Quantum Max Cut on a triangulated polyhedron with 10 vertices

On 10 qubits, hᵢⱼ = (1 − SWAPᵢⱼ)/2 projects on a singlet. Bound the top eigenvalue λ of Σ hᵢⱼ over the 24 edges 1–2, 1–5, 1–7, 1–8, 2–3, 2–4, 2–5, 2–8, 3–4, 3–8, 3–9, 4–5, 4–6, 4–9, 5–6, 5–7, 6–7, 6–9, 6–10, 7–8, 7–10, 8–9, 8–10, 9–10.

Bounds are rounded outwards (lower ones down, upper ones up). Percentages come from the printed bounds, and the share of λ that the matching achieves is rounded down.

Any state's score bounds λ from below. A maximum cut, {1,2,4,7,9,10} | {3,5,6,8}, misses 1–2, 1–7, 2–4, 3–8, 4–9, 5–6, 7–10, 9–10, and scores 16/2 as a product state. Singlets on the matching 1–8, 2–4, 3–9, 5–7, 6–10 leave 1/4 on the other edges, and score 5 + 19/4 = 9.75.

From above, a star of d edges has Σh ≤ (d+1)/2, so the positive parts of 2⟨h⟩ − 1 form a fractional matching. Its dual, yᵢ + yⱼ ≥ 1 with y = 1/2 on every vertex, gives λ ≤ (24 + 5)/2 = 14.5.

Squares of Hermitian operators are nonnegative, and expand by h² = h and {hᵢⱼ, hᵢₖ} = (hᵢⱼ + hᵢₖ − hⱼₖ)/2. Images are under the 6 symmetries generated by (1 3)(4 5)(7 9) and (1 10)(2 9)(5 6).
  (3 − 2(h₁,₂ + h₁,₅ + h₂,₅))² = 9 − 6(h₁,₂ + h₁,₅ + h₂,₅), weight 1, 6 images
  (3 − 2(h₁,₂ + h₁,₈ + h₂,₈))² = 9 − 6(h₁,₂ + h₁,₈ + h₂,₈), weight 1, 6 images
  (3 − 2(h₂,₄ + h₂,₅ + h₄,₅))² = 9 − 6(h₂,₄ + h₂,₅ + h₄,₅), weight 1, 3 images
  (3 − 2(h₄,₅ + h₄,₆ + h₅,₆))² = 9 − 6(h₄,₅ + h₄,₆ + h₅,₆), weight 1
The weighted sum is ≥ 0, with constant 6×9 + 6×9 + 3×9 + 9 = 144. Each coefficient of −h should reach 12:
  1–2, 1–7, 2–3, 3–9, 7–10, 9–10: 2×6 = 12
  1–5, 3–4, 6–10: 2×6 = 12
  1–8, 3–8, 8–10: 2×6 = 12
  2–4, 2–5, 4–9, 5–7, 6–7, 6–9: 2×6 = 12
  2–8, 7–8, 8–9: 2×6 = 12
  4–5, 4–6, 5–6: 2×6 = 12
So λ ≤ 144/12 = 12.

Diagonalization certifies 10.84106 ≤ λ ≤ 10.84107. Measured from the lower end, the stars are 34% off and these squares 11%. At level k of a hierarchy, a semidefinite program finds the best sum of squares of degree-k polynomials in Paulis or swaps:
  Pauli level 1 (12 moments): λ ≤ 13.4576, 24% off
  swap level 1 (132 moments): λ ≤ 11.1827, 3.2% off
  Pauli level 2 (132 moments, 0.1 s): λ ≤ 11.0828, 2.2% off
  swap level 1 plus products of two edges (747 moments, 3 s): λ ≤ 10.84107, <0.001% off

Uncertified ⟨h⟩ at swap level 1 (in brackets, one of several top eigenstates, symmetrized), for one edge of each symmetry class: 0.54 (0.54) on 1–2, 0.47 (0.42) on 1–5, 0.49 (0.52) on 1–8, 0.43 (0.42) on 2–4, 0.35 (0.30) on 2–8, 0.47 (0.47) on 4–5. The relaxation puts 12.015 on the 36 pairs within {1…9}, where a total spin ≥ 1/2 allows (9 − 1)(9 + 3)/8 = 12. That constraint with its symmetry images gives 11.1791, closing 1% of the gap.

Total spin 5 scores 0. For each lower total spin S, the top eigenvalue, and its bound from swap level 1 with ⟨hS²⟩ = S(S+1)⟨h⟩ imposed:
  S = 4, irrep [9,1], dimension 10 − 1 = 9: x/2 ≈ 3.838, where x³ − 18x² + 104x − 190 = 0; bound 3.859
  S = 3, irrep [8,2], dimension 45 − 10 = 35: 6.797; bound 7.008
  S = 2, irrep [7,3], dimension 120 − 45 = 75: 9.069; bound 9.243
  S = 1, irrep [6,4], dimension 210 − 120 = 90: 10.268; bound 10.644
  S = 0, irrep [5,5], dimension 252 − 210 = 42: 10.841; bound 11.179
Only S = 0 has a bound reaching λ.

By the printed squares alone, the matching achieves 9.75/12 ≥ 81.2% of λ.